Stretching zero-point energy of BaOH

Consider the 2 bonds of BaOH, leaving out all other motion: 1 is Ba–O (2.200 Å, a = 1.3 Å⁻¹); 2 is O–H (0.957 Å, a = 2.31 Å⁻¹). With Δrᵢ a bond's extension and aᵢ its Morse parameter, let xᵢ = aᵢΔrᵢ ∈ ℝ, pᵢ = −i∂/∂xᵢ and yᵢ = 1 − exp(−xᵢ). Wilson's kinetic matrix and B3LYP/def2-TZVPP force constants, rounded and without couplings under 0.4%, give symmetric matrices g and f. In cm⁻¹, H = p·gp + y·fy, with

p·gp = 1.99p₁² + 94.9p₂² − 6.3p₁p₂,
y·fy = 32900y₁² + 40400y₂² + 1900y₁y₂.

Bound its lowest eigenvalue E. All claims are about this model, not about experiment.

Bounds, including any figure marked "at least" or "at most", are rounded outwards (lower ones down, upper ones up); within lower bounds, ε and d·η/2 are rounded up, and the bonds' energies down, while the full N is shrunk slightly. The percentages below come from the printed numbers.

Uncoupled, each bond would be a Morse oscillator with energy √(gᵢᵢfᵢᵢ) − gᵢᵢ/4, in all 255.376 + 1934.325 = 2189.701. Since |2gᵢⱼpᵢpⱼ| ≤ ε(gᵢᵢpᵢ² + gⱼⱼpⱼ²) for ε = |gᵢⱼ|/√(gᵢᵢgⱼⱼ), and likewise for f, paying for the cross terms leaves the shares (0.77, 0.77) of the gᵢᵢ and (0.973, 0.973) of the fᵢᵢ. So E ≥ 221.09 + 1676.55 = 1897.64, and with one quantum in bond 1 the next level is at least 2337.52.

Completing a square with any vector field F(x) gives p·gp ≥ div F − F·g⁻¹F. Take F = N(y − η) for a matrix N with diagonal d, so that div F = Σdᵢ(1 − yᵢ), and put η = f⁻¹d/2. What remains is a quadratic form, and

E ≥ tr N − d·η/2 whenever f − Nᵀg⁻¹N ⪰ 0.

For N = diag(183, 1865.5) that matrix has the pivots 15100, 3.91, and E ≥ 2048.5 − 21.69. The choice N = √(gf) makes the matrix vanish. Its trace is half the sum of the harmonic frequencies 498.1, 3914.8, which before their rounding is at least 2206.458. It has d = (249.26, 1957.20) and η = (0.00309, 0.0242), whose unrounded values give d·η/2 ≤ 24.019. A rounded version that passes the test exactly is N = [249.26, −56.82; −6.11, 1957.19], which gives 2182.431.

From above, take the product of exp(−bᵢ(1 − mᵢ)xᵢ + bᵢyᵢ), with b = (128.6, 20.63) and means ⟨y⟩ = m = (0.00319, 0.0242). Its energy is 1082.75 (kinetic) + 1082.97 (variances) + 24.14 (m·fm). Ritz's method multiplies it by polynomials in y. Each distance below is to the best opposite bound, 2182.4500 or 2182.4541, relative to the anharmonic correction 24.019.

method | bound | distance | time
N diagonal | ≥ 2026.81 | 648% | 30 ms
N full (4 entries) | ≥ 2182.439 | 0.063% | 3 ms
degree 0 (1 function) | ≤ 2189.9 | 31% | 20 ms
degree 2 (6 functions) | ≤ 2182.64 | 0.79% | 20 ms
degree 4 (15 functions) | ≤ 2182.4568 | 0.028% | 20 ms
degree 6 (28 functions) | ≤ 2182.4541 | 0.017% | 20 ms

Temple's inequality, with the variance 0.6214 at degree 6 and the next level's bound 2337.52, gives E ≥ 2182.4500. That beats the full N. So 2182.4500 ≤ E ≤ 2182.4541 for BaOH, and the uncoupled value is too high by at least 7.2.

Relative to the diagonal, bonds 1 and 2 are coupled by −0.229 in g and 0.026 in f, and their y's have correlation −0.083 in the Ritz state. Ignoring it costs at most 160 from below (N diagonal) and at most 7.5 from above (a product).

For other masses, recalculate the full N, and the Ritz value at degree 6 with b and m adapted to the new g. A deuteron on bond 2 makes g₂₂ = 50.31 and 1655.725 ≤ E ≤ 1655.750.

Gaps and ratios use the printed bounds unless stated. Intermediate decimals and uncertified values are each rounded from full precision. The final lower bound is from Temple's inequality. The rounded N that is printed proves less.